⁸³Nb in the p1/2–g9/2 shell model with a surface delta force, spin 1/2

⁸³Nb is modelled as three protons and four neutrons outside an inert ⁷⁶Sr core, in the finite basis of the orbits 1p1/2 and 0g9/2 at ε = 0 and 0.9 MeV. They interact only through the surface delta force −4πA δ(Ω₁₂), with all radial integrals set to 1 and A = 0.25 MeV for pairs of isospin 0 and 0.2 MeV for isospin 1. Bound E, the lowest of the 167 levels with spin I = 1/2 and either parity.

After allowing for any numerical error, bounds are rounded outwards (lower ones down, upper ones up). Gaps come from the printed numbers.

Diagonal elements of the interaction V, in MeV:
p1/2–p1/2, J = 0, 1: −0.20, −0.25
p1/2–g9/2, J = 4, 5: −0.50, −0.27 (T = 0) and 0, −0.18 (T = 1)
g9/2–g9/2, J = 0…9: −1.00, −0.64, −0.24, −0.28, −0.13, −0.23, −0.07, −0.25, −0.04, −0.45
Between J = 0 pairs in p1/2, g9/2, V ≈ [−0.20, −0.45; −0.45, −1.00].

Average over all determinants of protons (p1/2)² (g9/2)¹, neutrons (p1/2)² (g9/2)². Pair counts times means of the unrounded V, isospin 0 then 1, are 3·(−0.250) + 3·(−0.200) for p1/2–p1/2, 3·(−0.375) + 9·(−0.100) for p1/2–g9/2 and 1.1·(−0.341) + 1.9·(−0.111) for g9/2–g9/2. With Σε = 2.7, this centroid, taken without regard to spin, is −1.26.

H is the sum over 21 pairs of V + (ε₁ + ε₂)/6, whose lowest eigenvalues, with their (J, T), are at least −0.963 (0⁺, 1), −0.593 (1⁺, 0), −0.351 (4⁻, 0) and −0.154 (9⁺, 0). So E ≥ 21·(−0.963) ≥ −20.23. By Sasaki's bound one pair state holds at most (7 − 1)/2 = 3 pairs, so filling the multiplets gives E ≥ 9·(−0.963) + 9·(−0.593) + 3·(−0.351) ≥ −15.06.

Minimizing ⟨H⟩ over two-body density matrices that obey necessary conditions gives a lower bound. Coupled to good angular momentum, the matrix has 18 entries, with ⟨I²⟩ = 3/4 and ⟨T²⟩ ≥ 3/4. D, Q and G require ⟨O†O⟩ ≥ 0 for O = aa, a†a† and a†a, and T1 and T2 require ⟨O†O + OO†⟩ ≥ 0 for a†a†a† and a†a†a, in blocks labelled by the rank, parity and isospin of O. Where a row's optimum clearly violates a block not yet imposed, one is named.
conditions | blocks, largest size | E ≥ | gap | violated eigenvalue | time
D | 14, 2 | −14.12 | 719% | G(1⁺, 0): −2.7 | 10 ms
DQ | 28, 2 | −14.11 | 718% | G(1⁺, 0): −2.5 | 30 ms
DG | 38, 2 | −4.40 | 100% | Q(1⁺, 0): −0.20 | 40 ms
DQG | 52, 2 | −4.24 | 90% | T2(1/2⁻, 1/2): −0.11 | 50 ms
+T1 | 93, 5 | −4.24 | 90% | T2(1/2⁻, 1/2): −0.086 | 90 ms
+T2 | 140, 16 | −3.75 | 59% | – | 0.2 s
From above, diagonalization in the better parity sector (3,447 states, 0.1 s) gives −2.83. So −3.75 ≤ E ≤ −2.83 MeV, with the lower bound from the +T2 row, whose own certificate isn't printed. Gaps to that upper bound are shares of 1.57 MeV, the trial state's gain below the centroid.

In the trial state, the DQG certificate's squares make up its gap of 1.41 MeV (G 78%, Q 11%, D 11%). Of its 24 G blocks, these matter most. Listed, from unrounded values, are the lowest eigenvalue at the DQ optimum, the MeV lost if the block is dropped, its squares' value in the trial state, and the main transitions in its leading square.
block | eigenvalue | loss | value | transitions
(1⁺, 1) | −0.59 | 0.52 | 0.46 | 72% g9/2→g9/2, 28% p1/2→p1/2
(5⁻, 0) | −1.18 | 0.46 | 0.39 | 75% g9/2→p1/2, 25% p1/2→g9/2
(1⁺, 0) | −2.50 | 0.32 | 0.03 | 96% g9/2→g9/2
(3⁺, 0) | −0.35 | 0.28 | 0.01 | 100% g9/2→g9/2
(5⁺, 0) | −0.52 | 0.094 | 0.05 | 100% g9/2→g9/2
(4⁻, 0) | −1.18 | 0.020 | 0.08 | 85% g9/2→p1/2, 15% p1/2→g9/2
(7⁺, 0) | −0.55 | 0.0080 | 0.03 | 100% g9/2→g9/2

The orbits' occupations (uncertified), and the number of pairs in the fullest J = 0 isotriplet:
optimum | p1/2 | g9/2 | pairs
DQ | 2.00 | 5.00 | 14.03
DQG | 2.75 | 4.25 | 3.35
+T1 | 2.93 | 4.07 | 3.35
+T2 | 3.31 | 3.69 | 2.96
diagonalization | 2.69 | 4.31 | 2.31

With ⟨H⟩ ≤ −2.82 (just above the upper bound) added, the last rung proves that the lowest state has, on average, 1.41 to 4.00 nucleons in p1/2 and 3.00 to 5.59 in g9/2.